Temple's bound for an excited level of H₆⁵⁺ as a piece of the face-centred cubic lattice

Nuclei 1–6, each of charge 1, are fixed at (0,2,0), (1,0,1), (1,1,0), (2,0,0), (2,1,1) and (3,2,1), in units of 4/√2. An electron in ℝ³, at distances r₁, …, r₆ from them, has H = −½Δ − 1/r₁ − … − 1/r₆ in atomic units. We enclose the lowest level E that transforms like x under C₂, about the centroid, from a trial function's mean ⟨H⟩ and variance σ².

Bounds are rounded outwards (lower ones down, upper ones up), and gaps come from the printed numbers. Each basis's ⟨H⟩ and Eckart's numerator are rounded up, and ρ and Eckart's denominator down.

The point group C₂ makes the sites within {1,6}, {2,4} and {3,5} equivalent. The distances, which the sums use unrounded, are
site | to 1 | to 2 | to 3 | to 4 | to 5 | to 6 | others' charge/distance, summed
1 | 0 | 6.93 | 4 | 8 | 6.93 | 8.94 | 0.775
2 | 6.93 | 0 | 4 | 4 | 4 | 8 | 1.02
3 | 4 | 4 | 0 | 4 | 4 | 6.93 | 1.14

All trial functions below have E's symmetry. If ρ is at most the next level of that symmetry, then ⟨(H−E)(H−ρ)⟩ ≥ 0, so E ≥ ⟨H⟩ − σ²/(ρ − ⟨H⟩) once ⟨H⟩ < ρ. Birman–Schwinger with N Sturmian shells on each of the 6 sites and a bounded tail certifies these floors under the first three such levels:
N | lowest | second | third | time
2 | −3.56 | −3.56 | −3.56 | 20 ms
4 | −2.03 | −2.02 | −2.01 | 30 ms
6 | −1.70 | −1.65 | −1.54 | 90 ms
8 | −1.63 | −1.54 | −1.38 | 0.5 s
10 | −1.608 | −1.505 | −1.328 | 1.9 s
So take ρ = −1.51.

As a first trial function u, add up
e^(−0.6rᵢ²) + e^(−4rᵢ²) for i = 1, and its negative for i = 6;
3e^(−0.12rᵢ²) + 10e^(−0.6rᵢ²) + 6e^(−4rᵢ²) for i = 3, and its negative for i = 5.
With T = −½Δ and V = T − H, normalized u has ⟨T⟩ = 0.6436, ⟨V⟩ = 2.2163, ‖Tu‖² = 1.231, 2⟨Tu,Vu⟩ = 4.486 and ⟨V²⟩ = 6.002. So ⟨H⟩ is in [−1.5727, −1.5726] and σ² = ‖Hu‖² − ⟨H⟩² ≈ 1.231 − 4.486 + 6.002 − 2.473, from unrounded integrals, is at most 0.275, which gives E ≥ −1.5727 − 0.275/0.0626 ≥ −5.97.

Now give each site Gaussians with exponents 0.012×2.5ʲ, j = 0–32 for s, 0–16 for p, 0–7 for d and 2–5 for f, and keep their combinations of that symmetry; the interval integrals take 15 s. Temple uses the Ritz vector, and Lehmann's bound is Temple's maximized over the basis, which grows in j or in angular momentum, whichever gives the smaller σ². The split is the percentage of σ² within 0.1 of a site, from 0.1 to 1, and beyond 1 (uncertified).
basis | size | ⟨H⟩ | σ² ≤ | split | Temple | Lehmann | its gap/(−E)
s, j≤4 | 15 | −1.538 | 0.344 | 37/53/10 | −13.83 | −13.24 | 736%
s, j≤7 | 24 | −1.581 | 0.213 | 84/13/3 | −4.59 | −4.21 | 165%
s, j≤11 | 36 | −1.583 | 0.0459 | 87/2/11 | −2.22 | −2.18 | 38%
s, j≤16 | 51 | −1.583 | 0.00979 | 43/7/50 | −1.72 | −1.72 | 8.6%
sp, j≤16 | 204 | −1.5888 | 0.00545 | 76/2/22 | −1.658 | −1.656 | 4.2%
sp, j≤21 | 219 | −1.5888 | 0.00175 | 25/5/70 | −1.612 | −1.610 | 1.3%
spd, j≤21 | 339 | −1.58957 | 0.000540 | 78/3/19 | −1.5964 | −1.5960 | 0.40%
spd, j≤26 | 354 | −1.58957 | 0.000166 | 28/10/62 | −1.5917 | −1.5914 | 0.12%
spdf, j≤26 | 438 | −1.589600 | 5.71×10⁻⁵ | 75/4/21 | −1.59032 | −1.59028 | 0.043%
spdf, j≤32 | 456 | −1.589600 | 1.77×10⁻⁵ | 19/13/68 | −1.58983 | −1.58979 | 0.012%
In the last row Temple's bound is 1.77×10⁻⁵/0.0796 ≈ 0.00022 under ⟨H⟩, and beats the Sturmian floor −1.608.

Raising the top exponent from 286 to 27940 divides σ² by 4.7 and lifts Temple's bound by 0.50, while the unrounded ⟨H⟩ moves by 5×10⁻⁶. A missing cusp costs variance in proportion to (charge × ψ)² at the site. The best ψ has |ψ| = 0.040 at {1,6}, |ψ| = 0.010 at {2,4} and |ψ| = 0.44 at {3,5}, which, counting every site, predicts shares of 1%, <1% and 99%; within 0.1 of the sites, the row s, j≤11 has 1%, <1% and 99%.

Leaving out some of the 456 functions moves the two unrounded bounds as follows:
left out | ⟨H⟩ rises by | Lehmann falls by
j>11 | 5.2×10⁻⁶ | 0.46
exponents up to 0.03 | 6.8×10⁻⁸ | 2.3×10⁻⁶
p | 0.00086 | 0.020
d | 0.00046 | 0.010
f | 2.9×10⁻⁵ | 0.0010
those on {1,6} | 0.00088 | 0.0081
those on {2,4} | 0.00013 | 0.0031
those on {3,5} | 0.11 | no bound is left

The second level's floor from N = 6, −1.65, is under E itself and can't serve as ρ. With ρ = −1.54 from N = 8, Temple's last gap would be 0.00036 in place of 0.00022. Lehmann's method with two levels under ρ = −1.33 gives E ≥ −1.58966. Its floor for the second level of this symmetry, with the second Ritz value, puts that level in [−1.47912, −1.47899], which is [0.11048, 0.11067] above E. By Eckart's inequality, at most (⟨H⟩ − E)/(ρ − E) ≤ 6.0×10⁻⁵/0.0796 ≤ 0.00076 of the last Ritz vector's squared norm lies outside the true state. Altogether −1.58966 ≤ E ≤ −1.5896.